Four strictly correlated electrons in a harmonic wire

On a continuous line, ρ is the density of oscillator levels of unit length, occupied by 2 in n = 0 and 2 in n = 2. Pairs at distance d repel with w = 1/(d + 1). V is the least mean repulsion of any plan, a joint distribution of the four positions with density ρ.

Bounds on the repulsion are rounded outwards (lower ones down, upper ones up), but the terms of a sum to the nearest. Gaps come from the printed numbers.

Let N(x) be the mean number to the left of x. For falling, convex w, Seidl's plan is optimal (Colombo, De Pascale and Di Marino): draw t uniformly from (0, 1), and put the electrons where N(x) = t, t + 1, t + 2 and t + 3. It keeps the count in every interval as steady as whole numbers allow. Here the electrons' territories meet at x = −0.90, 0.00 and 0.90.

To bound its energy, cut t into K equal slices. Since w is convex, a pair's mean repulsion in a slice is at least w at its mean distance (Jensen), and at most the chord of w there, drawn across all distances that the positions' ranges allow (w at the least, if they are unbounded). For K = 5, with the chords from unrounded positions:
t | ranges of the positions | mean positions | repulsion ≥ | ≤
0 to 0.2 | −∞ to −1.99, −0.90 to −0.60, 0.00 to 0.12, 0.90 to 1.20 | −2.294, −0.739, 0.059, 1.055 | 0.3914 + 0.2982 + 0.2299 + 0.5562 + 0.3579 + 0.5010 ≥ 2.334 | 2.502
0.2 to 0.4 | −1.99 to −1.69, −0.60 to −0.40, 0.12 to 0.25, 1.20 to 1.45 | −1.8323, −0.4916, 0.1824, 1.3294 | 0.4272 + 0.3317 + 0.2403 + 0.5974 + 0.3545 + 0.4658 ≥ 2.416 | 2.437
0.4 to 0.6 | −1.69 to −1.45, −0.40 to −0.25, 0.25 to 0.40, 1.45 to 1.69 | −1.57, −0.32, 0.32, 1.57 | 0.4444 + 0.3460 + 0.2415 + 0.6098 + 0.3460 + 0.4444 ≥ 2.432 | 2.449
0.6 to 0.8 | −1.45 to −1.20, −0.25 to −0.12, 0.40 to 0.60, 1.69 to 1.99 | −1.3294, −0.1824, 0.4916, 1.8323 | 0.4658 + 0.3545 + 0.2403 + 0.5974 + 0.3317 + 0.4272 ≥ 2.416 | 2.437
0.8 to 1 | −1.20 to −0.90, −0.12 to 0.00, 0.60 to 0.90, 1.99 to ∞ | −1.055, −0.059, 0.739, 2.294 | 0.5010 + 0.3579 + 0.2299 + 0.5562 + 0.2982 + 0.3914 ≥ 2.334 | 2.502

Averaging over the slices, with the last upper bound standing for V in gap/V:
K | V ≥ | V ≤ | gap/V | time
1 | 2.37 | 4.16 | 75% | 0.01 s
2 | 2.38 | 2.78 | 17% | 0.02 s
5 | 2.3864 | 2.4654 | 3.3% | 0.03 s
20 | 2.3885 | 2.3974 | 0.37% | 0.1 s
100 | 2.38880 | 2.38979 | 0.041% | 0.7 s
500 | 2.388843 | 2.388979 | 0.0057% | 3 s

The dual certificate is the Kantorovich potential u, whose slope at x is the leftward force from the other electrons when one is at x. With u(−∞) = 0, uncertified and from unrounded positions:
x | ρ | N(x) | the others | u′ | u
−2.5 | 0.15 | 0.038 | −0.8, 0.0, 1.0 | 0.27 | 0.90
−2 | 0.53 | 0.195 | −0.6, 0.1, 1.2 | 0.33 | 1.05
−1.5 | 0.85 | 0.558 | −0.3, 0.4, 1.6 | 0.38 | 1.23
−1 | 0.62 | 0.937 | 0.0, 0.8, 2.4 | 0.44 | 1.43
−0.5 | 0.99 | 1.289 | −1.8, 0.2, 1.3 | 0.30 | 1.59
0.5 | 0.99 | 2.711 | −1.3, −0.2, 1.8 | −0.30 | 1.59
1 | 0.62 | 3.063 | −2.4, −0.8, 0.0 | −0.44 | 1.43
1.5 | 0.85 | 3.442 | −1.6, −0.4, 0.3 | −0.38 | 1.23
2 | 0.53 | 3.805 | −1.2, −0.1, 0.6 | −0.33 | 1.05
2.5 | 0.15 | 3.962 | −1.0, 0.0, 0.8 | −0.27 | 0.90